Weighted clusters for the SU(3) Heisenberg model on the J₁–J₂–J₃ square lattice, J = (1, 1, 0.6)

SU(3) spins, each with three colours, sit on the infinite J₁–J₂–J₃ square lattice. Its 2D cell has one site (A), and A(1,0) is A shifted by (1,0) cells. Each cell's six bonds form three symmetry classes:
class 1, J₁ = 1: A–A(1,0), A–A(0,1) (first neighbours, making a connected net)
class 2, J₂ = 1: A–A(1,1), A–A(1,−1) (second neighbours, making separate nets)
class 3, J₃ = 0.6: A–A(2,0), A–A(0,2) (third neighbours, making separate nets)
H = Σ J Pᵢⱼ counts each bond once. Pᵢⱼ swaps two sites' colours. Bound the ground-state energy per site, e.

Bounds are rounded outwards (lower ones down, upper ones up). Gaps and percentages come from the printed numbers.

Let p₁, p₂, p₃ be the means of ⟨P⟩ over each class. Then e = 2p₁ + 2p₂ + 1.2 p₃. The contents of Young diagrams with at most three rows show 4p₁ + 4p₂ ≥ −2 on an eight-arm star and 4p₁ + 4p₂ + 4p₃ ≥ −2 on a twelve-arm star. Multiplying by 0.2 and 0.3 and summing gives e ≥ −1.0000.

Any state bounds e from above. These repeat a unit along the given cell vectors, perhaps with commuting or disjoint gates on top, so that interval arithmetic can evaluate them on the infinite lattice.
optimized unit | repeated by | e ≤
five unentangled spins | (2,−1) (1,2) | 0.8667
one 9-site cluster | (3,0) (0,3) | 0.2921
one 9-site cluster joined by three 3-site gates | (3,0) (0,3) | 0.2884

For Anderson's cluster bound, spread one cell's total couplings, 2 for p₁, 2 for p₂ and 1.2 for p₃, over the matching terms in a cluster, to make an operator W. Averaged over its symmetry copies, ⟨W⟩ = e in the ground state, so e ≥ λ for its lowest eigenvalue λ. The weights can be tuned, and other terms added with weights that cancel over equivalent places, since neither changes that average. These are five of 38 clusters tried with tuned weights, each the best trade-off of bound and simplicity in its size range, except IV, picked as a weaker contrast:
I, a tetrahedron with two of its 20 neighbours: A, A(1,0), A(−1,0), A(0,−1), A(0,1), A(0,−3)
II, a class-2 bond with six of its 16 neighbours: A, A(1,1), A(1,0), A(0,1), A(−1,0), A(0,−1), A(2,1), A(1,2)
III, a triangle with six of its 20 neighbours: A, A(1,0), A(−1,0), A(2,0), A(−2,0), A(1,1), A(1,−1), A(−1,1), A(−1,−1)
IV, A with four of its twelve neighbours and four further sites: A, A(1,0), A(−1,0), A(0,1), A(0,−1), A(3,0), A(−3,0), A(0,3), A(0,−3)
V, a tetrahedron with seven of its 20 neighbours: A, A(1,0), A(0,−1), A(1,−1), A(−1,−2), A(−1,−1), A(0,−2), A(−1,0), A(1,−2), A(0,1), A(2,−1)

The table has certified lower bounds on e, with the number of free weights in brackets. The gap is from a row's best bound to the best trial state's energy, relative to 1.4449, that state's depth below the infinite-temperature energy 26/15.
cluster | sites | bonds by class | equal weights | tuned weights | added pair terms | added three-site terms | gap | seconds
I | 6 | 4+4+3 | −1.5583 | −1.1137 (5) | none free | −1.1123 (9) | 97% | 0.2
II | 8 | 8+8+4 | −1.0776 | −0.7288 (4) | none free | −0.7249 (9) | 70% | 0.6
III | 9 | 8+8+7 | −1.3570 | −0.7180 (6) | none free | −0.6698 (15) | 66% | 1
IV | 9 | 4+4+6 | −1.7433 | −1.0434 (1) | none free | none free | 92% | 0.5
V | 11 | 14+12+8 | −0.7490 | −0.4032 (16) | −0.4007 (24) | not run | 48% | 9
On V, tuned weights close 33% of the gap from −0.7490 and added pair terms 0.24%. The 8 sites of II beat the 9 of IV by 0.3185.

Number the sites of III from 1 to 9. Each row's terms share its weight evenly.
for | terms | equal weight | mean in a ground state of that W | tuned weight
p₁ | 1–2, 1–3 | 0.5 | 0.172 | 0.8893
p₁ | 2–4, 3–5 | 0.5 | −0.916 | 0.3733
p₁ | 2–6, 2–7, 3–8, 3–9 | 1 | −0.364 | 0.7374
p₂ | 1–6, 1–7, 1–8, 1–9 | 1 | −0.455 | 1.4464
p₂ | 4–6, 4–7, 5–8, 5–9 | 1 | −0.494 | 0.5536
p₃ | 1–4, 1–5 | 12/35 | 0.738 | 0.7365
p₃ | 2–3 | 6/35 | −0.063 | 0.1013
p₃ | 6–7, 8–9 | 12/35 | 0.769 | 0.2673
p₃ | 6–8, 7–9 | 12/35 | −0.515 | 0.0949
Equal weights let p₁ be −0.916 on 2–4 but 0.172 on the equivalent 1–2. Tuning gives these two terms the weights 0.19 and 0.44, and both means become −0.246 in a mixture of the tuned W's lowest states. For the Young diagrams [4,4,1], [3,3,3], [4,3,2], [5,2,2], [5,3,1], W's lowest levels are −0.7179, −0.7179, −0.7179, −0.5210, −0.5158, and no other sector goes below the least of them. With these rounded weights, interval Cholesky factorization proves W ≥ −0.7180, so e ≥ −0.7180.

The best lower bound is the table's entry for V with added pair terms, whose certificate isn't printed. So −0.4007 ≤ e ≤ 0.2884, which is 0.5783 to 1.2674 below the unentangled state's 0.8667.
uncertified mean | optimum of cluster V | best trial state | difference × coefficient in e
p₁ | 0.0061 | −0.1182 | −0.2486
p₂ | −0.0892 | 0.1345 | 0.4474
p₃ | −0.1954 | 0.2132 | 0.4903
The last column adds up to 0.6891, which is cluster V's gap.

Retuning cluster III, without added terms, at other values of J₂ gives these bounds, beside its uncertified means:
J₂ | e ≥ | p₁ | p₂ | p₃
0.25 | −1.0398 | −0.37 | 0.34 | −0.39
0.5 | −0.8738 | −0.38 | 0.33 | −0.37
0.75 | −0.7240 | −0.34 | 0.19 | −0.27
1.25 | −0.8188 | −0.15 | −0.27 | 0.14
1.5 | −0.9783 | −0.12 | −0.34 | 0.23
2 | −1.3218 | −0.10 | −0.36 | 0.26
Used as a trial state at another J₂, the original ground state has energy e + (2p₂)(J₂ − 1), which can't be below that row's bound. Since e ≤ 0.2884, J₂ = 2 gives p₂ ≥ (−1.3218 − 0.2884)/2 ≥ −0.806 and J₂ = 0.25 gives p₂ ≤ (−1.0398 − 0.2884)/(−1.5) ≤ 0.886.